Tangent bounds for a 3D quantum dot with 20 electrons (10 up, 10 down) at coupling 2

In the 3D continuum and in oscillator units, 20 electrons (10 up, 10 down) have H = Σ (pᵢ² + rᵢ²)/2 + Σ 2/rᵢⱼ, with 190 pairs. Bound the lowest energy E.

Final and intermediate bounds are rounded outwards (lower ones down, upper ones up), with their coefficients rounded in the safe direction. Gaps come from the printed bounds.

1. No repulsion. The shells hold 1, 3, 6 up and 1, 3, 6 down, with 30 quanta in all, so E ≥ 30 + 30 = 60.

2. One tangent. 1/r is convex in r², so 1/r ≥ 3/(2d) − r²/(2d³) for any d > 0, which leaves a solvable oscillator. The sum of rᵢⱼ² is the particle number times the sum of squared distances from the centre of mass, so only the relative modes soften, to a frequency Ω. Here Ω² = 1 − 40/d³ and the constant is 570/d. Filling shells, the relative modes give at least (117/2)Ω. At and near the optimized d:
d = 3.7: Ω = √(1 − 40/3.7³) ≥ 0.4585 and E ≥ 3/2 + (117/2)·0.4585 + 570/3.7 ≥ 182.3
d = 4.6: Ω = √(1 − 40/4.6³) ≥ 0.7674 and E ≥ 3/2 + (117/2)·0.7674 + 570/4.6 ≥ 170.3

3. Onsager's smearing. Smear each electron over a ball of radius 0.37R, which can only lower the repulsion, and add an opposite ball of charge 20 and radius R at their centre of mass. The field's energy is positive, a ball's own is 0.6Q²/radius, and the big one's potential at a distance s is at least 20(3R² − s²)/(2R³). So Σ 1/rᵢⱼ ≥ C/R − Σ rᵢⱼ²/(2R³), with C = 1.5·20² − 0.3·20²·0.37² − 0.6·20² − 0.6·20/0.37 ≥ 311.1, where step 2 had 285.
R = 3.7: Ω = √(1 − 40/3.7³) ≥ 0.4585 and E ≥ 3/2 + (117/2)·0.4585 + 622.2/3.7 ≥ 196.4

4. A determinant. Fill the unit oscillator's orbitals, labelled by Cartesian quanta: (0,0,0) (1,0,0) (0,1,0) (0,0,1) (2,0,0) (1,1,0) (1,0,1) (0,2,0) (0,1,1) (0,0,2) for both spins. The pair distribution follows from the form factors ⟨a|e^(ik·r)|b⟩, quoted without e^(−x/2), where x = k²/2. Each mode contributes the Laguerre polynomial Lₙ(y) on the diagonal, and the squared modulus (m!/n!)y^(n−m)[Lₘ^(n−m)(y)]² between m < n quanta, with y half the square of that component of k.
Averaged over directions, the square of the diagonal form factors' sum is 400 − 400x + 140x² − 20x³ + x⁴.
Exchange removes the sum of all squared moduli, 10 + 5x² − x³ + x⁴/4 (each spin).
Halving the rest, Σ⟨e^(ik·rᵢⱼ)⟩ = (190 − 200x + 65x² − 9x³ + x⁴/4)e^(−x). By Fourier transformation, xʲe^(−x) adds to ⟨rˢ⟩ the Gaussian's value times (−s/2)(1 − s/2)…(j − 1 − s/2).
In Σ⟨1/rᵢⱼ⟩ the powers of x count as 1, 1/2, 3/4, 15/8, … times √(2/π), which gives (190 − 100 + 195/4 − 135/8 + 105/64)·√(2/π) ≤ 98.552.
No particle can lose a quantum, so the centre of mass is in its ground state, and the relative motion has the oscillator energy 30 + 57/2 = 117/2, half of it kinetic.

5. The upper bound. Stretching only the relative coordinates by t gives ⟨H⟩ ≤ 3/2 + 117/(4t²) + 117t²/4 + 197.11/t. At t = 1.6, E ≤ 211.0.

Result: 196.4 ≤ E ≤ 211.0. Relative to the trial energy's rise above step 1, 151, the gaps are 19.0% (one tangent) and 9.7% (Onsager). The trial state's pairs have an rms distance of 1.6·√(20·(117/2)/190) ≈ 3.97 and a mean 1/r of 0.324, where step 2's tangent at d = 3.7 credits them with 0.250.

The smearing and the same determinant at other couplings, with gaps relative to the upper bound's rise above 60:
Coupling 0.4: 92.658 ≤ 3/2 + (117/2)·√(1 − 8/2.7³) + 124.44/2.7 ≤ E ≤ 3/2 + (117/4)(1.15² + 1/1.15²) + 39.4208/1.15 ≤ 96.580, a gap of 10.7%
Coupling 1.2: 148.46 ≤ 3/2 + (117/2)·√(1 − 24/3.23³) + 373.32/3.23 ≤ E ≤ 3/2 + (117/4)(1.4² + 1/1.4²) + 118.2624/1.4 ≤ 158.23, a gap of 9.9%
Coupling 3: 250.18 ≤ 3/2 + (117/2)·√(1 − 60/4.1³) + 933.3/4.1 ≤ E ≤ 3/2 + (117/4)(1.8² + 1/1.8²) + 295.656/1.8 ≤ 269.56, a gap of 9.2%
Coupling 5: 344.11 ≤ 3/2 + (117/2)·√(1 − 100/4.74³) + 1555.5/4.74 ≤ E ≤ 3/2 + (117/4)(2.1² + 1/2.1²) + 492.76/2.1 ≤ 371.78, a gap of 8.9%
Coupling 10: 538.2 ≤ 3/2 + (117/2)·√(1 − 200/5.9³) + 3111/5.9 ≤ E ≤ 3/2 + (117/4)(2.6² + 1/2.6²) + 985.52/2.6 ≤ 582.7, a gap of 8.5%

Second case. 20 electrons (10 up, 10 down) have H = Σ (pᵢ² + rᵢ²)/2 + Σ 1/(4rᵢⱼ), with 190 pairs.

1. No repulsion. As in the last case.

2. One tangent. Here Ω² = 1 − 5/d³ and the constant is 71.25/d. Filling shells, the relative modes give at least (117/2)Ω. At and near the optimized d:
d = 2.4: Ω = √(1 − 5/2.4³) ≥ 0.7989 and E ≥ 3/2 + (117/2)·0.7989 + 71.25/2.4 ≥ 77.92
d = 2.7: Ω = √(1 − 5/2.7³) ≥ 0.8636 and E ≥ 3/2 + (117/2)·0.8636 + 71.25/2.7 ≥ 78.40
d = 3.3: Ω = √(1 − 5/3.3³) ≥ 0.9278 and E ≥ 3/2 + (117/2)·0.9278 + 71.25/3.3 ≥ 77.36

3. Onsager's smearing. Smear each electron over a ball of radius 0.37R, which can only lower the repulsion, and add an opposite ball of charge 20 and radius R at their centre of mass. The field's energy is positive, a ball's own is 0.6Q²/radius, and the big one's potential at a distance s is at least 20(3R² − s²)/(2R³). So Σ 1/rᵢⱼ ≥ C/R − Σ rᵢⱼ²/(2R³), with C = 1.5·20² − 0.3·20²·0.37² − 0.6·20² − 0.6·20/0.37 ≥ 311.1, where step 2 had 285.
R = 2.6: Ω = √(1 − 5/2.6³) ≥ 0.8458 and E ≥ 3/2 + (117/2)·0.8458 + 77.775/2.6 ≥ 80.89

4. A determinant. As in the last case.

5. The upper bound. Stretching only the relative coordinates by t gives ⟨H⟩ ≤ 3/2 + 117/(4t²) + 117t²/4 + 24.638/t. At t = 1.1, E ≤ 83.47.

Result: 80.89 ≤ E ≤ 83.47. Relative to the trial energy's rise above step 1, 23.47, the gaps are 21.6% (one tangent) and 11.0% (Onsager). The trial state's pairs have an rms distance of 1.1·√(20·(117/2)/190) ≈ 2.73 and a mean 1/r of 0.472, where step 2's tangent at d = 2.7 credits them with 0.366.

The smearing and the same determinant at other couplings, with gaps relative to the upper bound's rise above 60:
Coupling 0.05: 64.3256 ≤ 3/2 + (117/2)·√(1 − 1/2.4³) + 15.555/2.4 ≤ E ≤ 3/2 + (117/4)(1.02² + 1/1.02²) + 4.9276/1.02 ≤ 64.8769, a gap of 11.3%
Coupling 0.15: 72.750 ≤ 3/2 + (117/2)·√(1 − 3/2.5³) + 46.665/2.5 ≤ E ≤ 3/2 + (117/4)(1.06² + 1/1.06²) + 14.7828/1.06 ≤ 74.344, a gap of 11.1%
Coupling 0.375: 90.732 ≤ 3/2 + (117/2)·√(1 − 7.5/2.7³) + 116.6625/2.7 ≤ E ≤ 3/2 + (117/4)(1.15² + 1/1.15²) + 36.957/1.15 ≤ 94.437, a gap of 10.8%
Coupling 0.625: 109.40 ≤ 3/2 + (117/2)·√(1 − 12.5/2.87³) + 194.4375/2.87 ≤ E ≤ 3/2 + (117/4)(1.23² + 1/1.23²) + 61.595/1.23 ≤ 115.17, a gap of 10.5%
Coupling 1.25: 151.65 ≤ 3/2 + (117/2)·√(1 − 25/3.26³) + 388.875/3.26 ≤ E ≤ 3/2 + (117/4)(1.4² + 1/1.4²) + 123.19/1.4 ≤ 161.75, a gap of 9.9%